Zero-range trimers of two identical ⁷Li bosons and one ⁸⁷Sr atom

Two identical ⁷Li bosons and one ⁸⁷Sr atom are at rest in the continuum, with orbital angular momentum L = 0. Units are such that ħ²/2m = 1 and 7/87. The ⁷Li–⁸⁷Sr and ⁷Li–⁷Li pairs have zero-range s-wave forces, which act only while the third particle's wave number q is below Λ = 1. The scattering length is a₁ = −20, −100, −1000, ∞, 5000, 200 or 20 for the first, with a₂ = ∞. Enclose the trimers' energies E = −B.

Bounds and ranges are rounded outwards (lower ends down, upper ends up), with λ and each entry of Schur's maximum rounded up. Percentage excesses and successive ratios come from the printed bounds.

Counting levels. Below the dimer threshold, the number of levels under −B equals the number of eigenvalues above 1 of the Skorniakov–Ter-Martirosian kernel K(q, q′) on 0 < q < Λ (Birman–Schwinger). With k = ħ²/2m, a pair ij and its spectator l have kinetic energy κp² + νq², where κ = kᵢ + kⱼ and ν = kₗ + kᵢkⱼ/κ, and d(q) is the pair's inverse scattering amplitude. Passing a particle k from a pair κ to a pair κ′ contributes w/(π sin φ) times the Legendre function Q₀(z) = artanh(1/z), where sin φ = k/√(κκ′) and w counts the exchanges:
⁷Li–⁸⁷Sr has κ = 94/87 and ν = 101/94, so d₁(q) = √(0.9945q² + (87/94)B) − 1/a₁;
⁷Li–⁷Li has κ = 2 and ν = 101/174, so d₂(q) = √(0.2902q² + (1/2)B) − 1/a₂;
w = 1 and sin φ ≈ 0.07447 give K₁₁ ≈ 4.274 Q₀[((94/87)q² + (94/87)q′² + B)/((14/87)qq′)]/√(d₁(q) d₁(q′));
w = √2 and sin φ ≈ 0.6803 give K₁₂ ≈ 0.6617 Q₀[(2q² + (94/87)q′² + B)/(2qq′)]/√(d₁(q) d₂(q′)).
K is symmetric, and its other blocks vanish. These decimals are rounded, and everything is calculated from the unrounded κ, ν and sin φ.

Scale invariance. At B = 1/a = 0 and without the cut-off, each block multiplies q^(is − 1/2) by 2w sinh(φs)/[s sin 2φ cosh(πs/2)], with q measured in units of √κ. At s = 0 these form the matrix [1.0037, 2.1219; 2.1219, 0], whose top eigenvalue is at most λ = 2.683. It falls to 1 at s₀ ∈ [1.10561, 1.10562], so when every a is infinite there is an Efimov tower, with energy ratios tending to exp(2π/s₀) ≈ 293.8. Since Q₀ is positive and falls as B grows, Schur's test rules out levels below −B if d(q) ≥ λq√(ν/κ) for all q < Λ. Take a₁ = ∞. The worst q is Λ, so B ≤ max of κ(λΛ√(ν/κ) + 1/a)² − νΛ², that is of 6.67 and 3.60.

Sharper tests. A trace of K² or K⁴ below 1 also excludes levels. For two-sided bounds, K is interpolated at n Gauss points on each of about 6 panels (more at shallower depths). Analyticity bounds the error in the Hilbert–Schmidt norm by a δ ∝ 3⁻ⁿ, and no eigenvalue moves by more. For the lowest level:
test | B ≥ | B ≤ | its excess over the best lower bound | time
Schur's test | – | 6.67 | 11604% | <0.01 s
tr K² < 1 | – | 0.101 | 77% | 0.05 s
tr K⁴ < 1 | – | 0.0648 | 14% | 0.04 s
n = 7, δ ≈ 0.062 | 0.031 | 0.077 | 35% | 0.09 s
n = 10, δ ≈ 0.0023 | 0.0563 | 0.0577 | 1.2% | 0.08 s
n = 14, δ ≈ 2.8×10⁻⁵ | 0.056982 | 0.056999 | 0.015% | 0.1 s
n = 19, δ ≈ 1.2×10⁻⁷ | 0.05699026 | 0.05699044 | 0.00032% | 0.1 s
At that level K's largest eigenvalues in size are about 1.000, −0.625, 0.183, −0.122 and 0.036; all but the 1 are slack in the traces. The leading eigenvector is 62% ⁷Li–⁸⁷Sr and 38% ⁷Li–⁷Li. As the depth below threshold shrinks, the three highest eigenvalues rise (uncertified; the trace runs over all, unrounded):
depth | first | second | third | tr K²
6 | 0.0343 | 0.00012 | 6.1×10⁻⁷ | 0.001646
0.6 | 0.3411 | 0.0173 | 0.00115 | 0.1611
0.06 | 0.9859 | 0.1768 | 0.0341 | 1.398
0.006 | 1.518 | 0.4918 | 0.1539 | 3.597
0.0006 | 1.861 | 0.8368 | 0.3449 | 6.037
6×10⁻⁶ | 2.227 | 1.406 | 0.7927 | 11.00
6×10⁻⁸ | 2.398 | 1.784 | 1.197 | 15.96

The spectrum, with n = 19 (14 for the last column) and up to five levels. Depths are measured from the threshold.
a₁ | threshold B | depths of the levels | any other is shallower than
−20 | 0 | [0.04398, 0.04399] | 1×10⁻⁹
−100 | 0 | [0.05422, 0.05423]; [5.733×10⁻⁵, 5.735×10⁻⁵] | 1×10⁻⁹
−1000 | 0 | [0.05670, 0.05671]; [0.0001701, 0.0001702]; [3.519×10⁻⁸, 3.521×10⁻⁸] | 1×10⁻⁹
∞ | 0 | [0.056990, 0.056991]; [0.00018688, 0.00018689]; [6.3596×10⁻⁷, 6.3600×10⁻⁷]; [2.1644×10⁻⁹, 2.1647×10⁻⁹] | 1×10⁻⁹
5000 | 4.322×10⁻⁸ | [0.05704, 0.05705]; [0.0001903, 0.0001904]; [8.140×10⁻⁷, 8.141×10⁻⁷] | 1×10⁻⁹
200 | 2.701×10⁻⁵ | [0.05837, 0.05838]; [0.0002580, 0.0002581] | 3×10⁻⁹
20 | 0.002701 | [0.06943, 0.06944]; [6.856×10⁻⁵, 6.857×10⁻⁵] | 3×10⁻⁷
At a = ∞ successive ratios lie in [304.9, 305.0], [293.8, 293.9] and [293.7, 293.9], against the limit of about 293.8.